Two protons and five neutrons in the 0f7/2 shell with a delta force: bounds on the lowest I = 21/2, T = 3/2 level

Two protons and five neutrons occupy one j = 7/2 orbit, a finite basis of 16 states, as in the simplest model of ⁴⁷Ti on a ⁴⁰Ca core. In MeV,
H = −2 n₀ − 2.1 n₁ − 0.48 n₂ − 0.99 n₃ − 0.23 n₄ − 0.94 n₅ − 0.12 n₆ − 1.63 n₇,
where n_J counts the pairs of angular momentum J = 0, …, 7 (isospin 1 for even J, 0 for odd). The pair energies are those of an attractive contact force whose spin-triplet strength is 2 times its singlet strength, scaled and rounded. Bound E, the lowest of the four levels with total spin I = 21/2 and isospin T = 3/2.

Bounds are rounded outwards (lower ones down, upper ones up), and the certificate's collected terms down. Gaps and percentages come from the printed numbers.

⟨H⟩ depends only on the mean n_J ≥ 0, so minimizing it under any conditions that every state obeys bounds E from below. There are 7·6/2 = 21 pairs, so E ≥ 21·(−2.1) = −44.1. Written as a sum over pairs, T² fixes Y = n₀ + n₂ + n₄ + n₆ at T(T + 1)/2 + 3·7·5/8 = 15. Likewise I² fixes X = 2 n₁ + 6 n₂ + 12 n₃ + 20 n₄ + 30 n₅ + 42 n₆ + 56 n₇ at I(I + 1) + 7·5·j(j + 1) = 483/4 + 2205/4 = 672. These sum rules give −24.74, at n₀ = 7, n₆ = 8 and n₇ = 6.

The square of the rank-k multipole operator (k = 2, …, 7) can't be negative. Recoupled into pairs, it is G_k = 7 + 2 Σ R_k(J) n_J ≥ 0, with R_k(J) = −8(−1)^J{7/2 7/2 J; 7/2 7/2 k} (a 6j symbol). The isovector one (k ≥ 1) is G′_k = 21 + 2 (Σ_(J even) − 3 Σ_(J odd)) R_k(J) n_J ≥ 0. The SO(5) quasi-spin Casimir gives n₀ = [(7 − v)(15 − v)/4 + t(t + 1) − 15/4]/8 at seniority v and reduced isospin t. State counting allows (v, t) = (5, 3/2) and (5, 1/2), with n₀ = 5/8 and 1/4, so 1/4 ≤ n₀ ≤ 5/8.

Of these 15 inequalities the minimum violates six. Each step imposes the violated one that raises the bound most. Only the closest runners-up are named, and bounds come from the unrounded minima.
1. Imposing n₀ ≤ 5/8 gives E ≥ −15.44, at n₀ = 5/8, n₂ = 119/16, n₆ = 111/16 and n₇ = 6. In its place, G₃ (which was −13) would give −20.14, G₅ (which was −8.8) would give −20.82 and G₇ (which was −7.0) would give −21.42.
2. G′₁ = 21 − (126 n₀ − 354 n₁ + 102 n₂ − 234 n₃ + 46 n₄ − 18 n₅ − 42 n₆ + 294 n₇)/63 is −47/3 there. Imposing G′₁ ≥ 0 gives E ≥ −15.36, at n₀ = 5/8, n₁ ≈ 1.14, n₂ ≈ 5.72, n₆ ≈ 8.65 and n₇ ≈ 4.86. In its place, G₄ (which was −0.48) would give −15.38 and G₇ (which was −1.2) would give −15.41.
3. G₃ = 7 − (462 n₀ + 286 n₁ + 22 n₂ − 186 n₃ − 202 n₄ + 6 n₅ + 238 n₆ − 98 n₇)/231 is −3.06 there. Imposing G₃ ≥ 0 gives E ≥ −15.10, at n₀ = 5/8, n₁ ≈ 1.14, n₂ ≈ 4.32, n₄ ≈ 2.30, n₆ ≈ 7.76 and n₇ ≈ 4.86.
Now all 15 hold. For a certificate, subtract the conditions with rounded multipliers, collect terms, and give all 21 pairs the lowest coefficient:
H ≥ H − 1.29 (5/8 − n₀) − 0.02354 G′₁ − 0.0825 G₃ − 1.654 (Y − 15) − 0.01065 (X − 672)
≥ 30.0887 − 2.1520 n₀ − 2.1515 n₁ − 2.1520 n₂ − 1.2717 n₃ − 2.1520 n₄ − 1.2641 n₅ − 2.1520 n₆ − 2.1516 n₇
≥ 30.0887 − 21·2.1520 ≥ −15.11. The unrounded certificate, which isn't printed, proves the stronger −15.10.
Leaving out one group at a time, the linear program falls to −16.57 without seniority, to −15.36 without the G′_k and to −15.36 without the odd-rank G_k, and can spare the even-rank G_k.

Trial states in this sector bound E from above. One of greatest G₂, with n_J ≈ 0.33, 0.54, 2.68, 0.68, 4.06, 1.37, 7.93, 3.42, gives E ≤ −12.48. The best I = 21/2, T = 3/2 vector in 9 determinants (5 ms), with n_J ≈ 0.53, 0.57, 2.09, 0.48, 4.73, 1.56, 7.66, 3.39, gives E ≤ −12.72. The best vector's excess of 2.39 MeV over −15.11 comes from the certificate's terms (multiplier times value in the unrounded state), led by 0.8879·1.56 for n₅ (58%), 0.8803·0.485 for n₃ (18%), 0.0825·3.06 for G₃ (11%), 0.02354·7.90 for G′₁ (8%) and 1.29·0.0988 for (5/8 − n₀) (5%).

For O of the form a†a†a† (T1) or a†a†a (T2), the three-body terms of O†O + OO† ≥ 0 cancel, which leaves 37 matrix conditions on the n_J, of size ≤ 8. Step 3 violates 15, above all T2 at rank 3/2 and isospin 1/2. That one implies 52 n₀ − 52 n₁ + 28 n₂ − 5 n₃ + 36 n₄ + 174 n₅ − 32 n₆ − 30 n₇ ≥ 0, where step 3 has −217, and this cut alone gives −14.27. With all 37, a minimum (uncertified) has n_J ≈ 0.63, 0.65, 2.81, 0.41, 4.03, 0.95, 7.54, 3.99.
conditions | E ≥ | gap | time
sum rules | −24.74 | 607% | <1 ms
linear program | −15.10 | 120% | 2 ms
+ T1 | −14.29 | 79% | 20 ms
+ T2 | −13.60 | 44% | 40 ms
Gaps to the upper bound are shares of the 1.98 MeV spread of the pair energies. So −13.60 ≤ E ≤ −12.72 MeV, with the lower bound from the T2 row, whose own certificate isn't printed.

Nearby spins have these numbers of levels, two lower bounds and upper bound.
I | levels | linear program | + T1, T2 | E ≤
13/2 | 12 | −16.52 | −15.23 | −13.65
15/2 | 11 | −16.84 | −15.45 | −14.55
17/2 | 8 | −16.18 | −14.80 | −13.74
19/2 | 6 | −15.97 | −14.51 | −13.49
21/2 | 4 | −15.10 | −13.60 | −12.72
23/2 | 3 | −14.82 | −13.25 | −12.50
25/2 | 1 | −14.00 | −12.35 | −11.74
27/2 | 1 | −13.61 | −11.96 | −11.41
A further trial vector, of unrestricted spin, puts the lowest T = 3/2 level at or below −15.75. Run on all 14 possible spins, listed or not, the linear program leaves I ≤ 19/2 for it, the least bound among the rest being −15.10 at I = 21/2. Adding T1 and T2 leaves 3/2 ≤ I ≤ 11/2, the least bound among the rest being −15.68 at I = 1/2.